Order of two Bloch levels at M in a tetragonal lattice with space group P4₂

A particle in the infinite continuum has H = −∇² + V, with

V = −0.1 C₁ − 0.1 C₂ + 0.1 C₃ + 0.2 C₄
C₁ = cos x + cos y
C₂ = cos x cos z − cos y cos z
C₃ = cos x sin 2z + cos y sin 2z
C₄ = sin x sin y sin z

The coordinates are the phases bᵢ·r of the cell's reciprocal basis, so ∇² = ∂x² + ∂y² + 0.25∂z², with energies in units of ħ²b₁²/2m. Reciprocal vectors G = (h, j, l) have integer entries, and |G|² = h² + j² + 0.25l².

At Bloch vector k = (1/2, 1/2, 0), sector A is even under (x, y, z) → (−y, x, z + π). Sector B is odd under (−y, x, z + π). Bound their lowest levels, E_A and E_B, and Δ = E_B − E_A.

Bounds are rounded outwards (lower ones down, upper ones up), and each term in a sum's upper bound is rounded up. Percentages and bounds on Δ come from the printed numbers.

Term by term V ≥ −(0.1×2 + 0.1×2 + 0.1×2 + 0.2×1) = −0.8, and subdividing the cell proves V ≥ v = −0.401.

Sector A has symmetrized waves of kinetic energy 0.5, 0.75, 0.75, …, of which twelve are needed.

function | kinetic energy t | mean square
f₁ = cos(x/2) cos(y/2) | 0.5 | 1/4
f₂ = sin(x/2) sin(y/2) sin z | 0.75 | 1/8
f₃ = cos(x/2) cos(y/2) sin 2z | 1.5 | 1/8
f₄ = cos(3x/2 + y/2) + cos(x/2 − 3y/2) | 2.5 | 1
f₅ = cos(3x/2 − y/2) + cos(x/2 + 3y/2) | 2.5 | 1
f₆ = cos(3x/2 + y/2) cos z − cos(x/2 − 3y/2) cos z | 2.75 | 1/2
f₇ = cos(3x/2 + y/2) sin z − cos(x/2 − 3y/2) sin z | 2.75 | 1/2
f₈ = cos(3x/2 − y/2) cos z − cos(x/2 + 3y/2) cos z | 2.75 | 1/2
f₉ = cos(3x/2 − y/2) sin z − cos(x/2 + 3y/2) sin z | 2.75 | 1/2
f₁₀ = cos(3x/2 + y/2) sin 2z + cos(x/2 − 3y/2) sin 2z | 3.5 | 1/2
f₁₁ = cos(3x/2 − y/2) sin 2z + cos(x/2 + 3y/2) sin 2z | 3.5 | 1/2
f₁₂ = sin(3x/2) sin(3y/2) sin z | 4.75 | 1/8

C₁f₁ = f₁ + (1/4) f₄ + (1/4) f₅
C₂f₁ = (1/4) f₆ + (1/4) f₈
C₃f₁ = f₃ + (1/4) f₁₀ + (1/4) f₁₁
C₄f₁ = (1/4) f₂ − (1/8) f₇ + (1/8) f₉ + (1/4) f₁₂
Vf₁ = −0.1 f₁ + 0.05 f₂ + 0.1 f₃ − 0.025 f₄ − 0.025 f₅ − 0.025 f₆ − 0.025 f₇ − 0.025 f₈ + 0.025 f₉ + 0.025 f₁₀ + 0.025 f₁₁ + 0.05 f₁₂

So f₁ has energy θ = 0.5 − 0.1 = 0.4, and squared couplings (after normalization) w₂ = 0.05²/2 = 0.00125, w₃ = 0.1²/2 = 0.005, w₄ = 0.025²×4 = 0.0025, w₅ = 0.025²×4 = 0.0025, w₆ = 0.025²×2 = 0.00125, w₇ = 0.025²×2 = 0.00125, w₈ = 0.025²×2 = 0.00125, w₉ = 0.025²×2 = 0.00125, w₁₀ = 0.025²×2 = 0.00125, w₁₁ = 0.025²×2 = 0.00125 and w₁₂ = 0.05²/2 = 0.00125. W = V − v is nonnegative with mean 0.301 in f₁, so Cauchy–Schwarz gives W ≥ |Wf₁⟩⟨Wf₁|/⟨f₁, Wf₁⟩ (Aronszajn). This rank-one term lifts the lowest level of −∇² + v from 0.099 to at least E, for any E between that and the next level, 0.349, at which Σ w/(t + v − E) ≤ 0.301²/(E − 0.099) − 0.301. At E = 0.332 the left side is 0.00125/0.017 + 0.005/0.767 + 0.005/1.767 + 0.005/2.017 + 0.0025/2.767 + 0.00125/4.017 ≤ 0.0736 + 0.0066 + 0.0029 + 0.0025 + 0.0010 + 0.0004 = 0.0870 and the right is at least 0.0878, so E_A ≥ 0.332. V averages 0.1 in f₂, so f₁ + u f₂ has energy (0.4 + 0.05 u + 0.425 u²)/(1 + 0.5 u²), and u = −0.11 gives E_A ≤ 0.398.

Sector B starts at t = 0.5, 0.75, 0.75, …, of which twelve are needed.

function | t | mean square
g₁ = sin(x/2) sin(y/2) | 0.5 | 1/4
g₂ = cos(x/2) cos(y/2) sin z | 0.75 | 1/8
g₃ = sin(x/2) sin(y/2) sin 2z | 1.5 | 1/8
g₄ = cos(3x/2 + y/2) − cos(x/2 − 3y/2) | 2.5 | 1
g₅ = cos(3x/2 − y/2) − cos(x/2 + 3y/2) | 2.5 | 1
g₆ = cos(3x/2 + y/2) cos z + cos(x/2 − 3y/2) cos z | 2.75 | 1/2
g₇ = cos(3x/2 + y/2) sin z + cos(x/2 − 3y/2) sin z | 2.75 | 1/2
g₈ = cos(3x/2 − y/2) cos z + cos(x/2 + 3y/2) cos z | 2.75 | 1/2
g₉ = cos(3x/2 − y/2) sin z + cos(x/2 + 3y/2) sin z | 2.75 | 1/2
g₁₀ = cos(3x/2 + y/2) sin 2z − cos(x/2 − 3y/2) sin 2z | 3.5 | 1/2
g₁₁ = cos(3x/2 − y/2) sin 2z − cos(x/2 + 3y/2) sin 2z | 3.5 | 1/2
g₁₂ = cos(3x/2) cos(3y/2) sin z | 4.75 | 1/8

C₁g₁ = −g₁ − (1/4) g₄ + (1/4) g₅
C₂g₁ = −(1/4) g₆ + (1/4) g₈
C₃g₁ = −g₃ − (1/4) g₁₀ + (1/4) g₁₁
C₄g₁ = (1/4) g₂ − (1/8) g₇ − (1/8) g₉ + (1/4) g₁₂
Vg₁ = 0.1 g₁ + 0.05 g₂ − 0.1 g₃ + 0.025 g₄ − 0.025 g₅ + 0.025 g₆ − 0.025 g₇ − 0.025 g₈ − 0.025 g₉ − 0.025 g₁₀ + 0.025 g₁₁ + 0.05 g₁₂

Here θ = 0.5 + 0.1 = 0.6, and w₂ = 0.05²/2 = 0.00125, w₃ = 0.1²/2 = 0.005, w₄ = 0.025²×4 = 0.0025, w₅ = 0.025²×4 = 0.0025, w₆ = 0.025²×2 = 0.00125, w₇ = 0.025²×2 = 0.00125, w₈ = 0.025²×2 = 0.00125, w₉ = 0.025²×2 = 0.00125, w₁₀ = 0.025²×2 = 0.00125, w₁₁ = 0.025²×2 = 0.00125 and w₁₂ = 0.05²/2 = 0.00125. Now W has mean 0.501, and E = 0.34 lies between 0.099 and 0.349. The sum is 0.00125/0.009 + 0.005/0.759 + 0.005/1.759 + 0.005/2.009 + 0.0025/2.759 + 0.00125/4.009 ≤ 0.139 + 0.007 + 0.003 + 0.003 + 0.001 + 0.001 = 0.154, against 0.501²/0.241 − 0.501 ≥ 0.54, so E_B ≥ 0.34. V averages −0.1 in g₂, so g₁ + u g₂ has energy (0.6 + 0.05 u + 0.325 u²)/(1 + 0.5 u²), and u = −0.73 gives E_B ≤ 0.59.

So far −0.058 ≤ Δ ≤ 0.258, which leaves the order open. Now let P project on a sector's n functions of least kinetic energy, listed above or not. Ritz's upper bound ignores the rest. Schur's lower bound keeps the couplings to them, but lowers V to −0.401 among them. Aronszajn's lowers W = V + 0.401 ≥ 0 to WP(PWP)⁻¹PW, and also bounds the second level, which Temple's inequality needs.

sector | n | Ritz (upper) | Schur | Aronszajn | Temple | (upper − best lower)/splitting | time
A | 1 | 0.400 | 0.327 | 0.332 | no bound | 38% | 4 ms
A | 3 | 0.398 | 0.383 | 0.384 | 0.349 | 7.9% | 5 ms
A | 7 | 0.3900 | 0.3857 | 0.3858 | 0.3658 | 2.4% | 5 ms
A | 17 | 0.38666 | 0.38628 | 0.38628 | 0.38301 | 0.21% | 6 ms
A | 42 | 0.3863178 | 0.3863154 | 0.3863154 | 0.3862758 | 0.0014% | 10 ms
B | 1 | 0.60 | 0.34 | 0.34 | no bound | 147% | 4 ms
B | 3 | 0.573 | 0.559 | 0.559 | −0.018 | 7.9% | 4 ms
B | 7 | 0.5671 | 0.5626 | 0.5627 | 0.3351 | 2.5% | 4 ms
B | 17 | 0.56383 | 0.56319 | 0.56320 | 0.51151 | 0.36% | 6 ms
B | 42 | 0.5632565 | 0.5632536 | 0.5632536 | 0.5628024 | 0.0016% | 10 ms

Hence 0.1769358 ≤ Δ ≤ 0.1769411, and A is lower. Among all the levels at this k (uncertified), E_A is band 1 and E_B is band 4.

First-order perturbation theory gives Δ = 0.2. Second order gives 0.4 − 0.00125/0.25 − 0.005/1 − 0.005/2 − 0.005/2.25 − 0.0025/3 − 0.00125/4.25 ≈ 0.3842 for A, which is provably too low, by about 1.2% of |Δ|. For B it gives 0.6 − 0.00125/0.25 − 0.005/1 − 0.005/2 − 0.005/2.25 − 0.0025/3 − 0.00125/4.25 ≈ 0.5842, which is provably too high, by about 12% of |Δ|.

Against E_B ≈ 0.563254 (from a more precise calculation), at n = 7 the Ritz value, 0.567011, is 0.003757 too high and the Schur bound, 0.562619, is 0.000635 too low. The omitted part of the state has mean kinetic energy 3.1 and mean potential −0.06 (uncertified), where the bound assumes −0.401. Giving every omitted function the least of their kinetic energies, 2.75, makes the Schur bound 0.561450, which multiplies its error by 2.8. Using the floor −0.8 instead makes the Schur bound 0.561530, which multiplies its error by 2.7.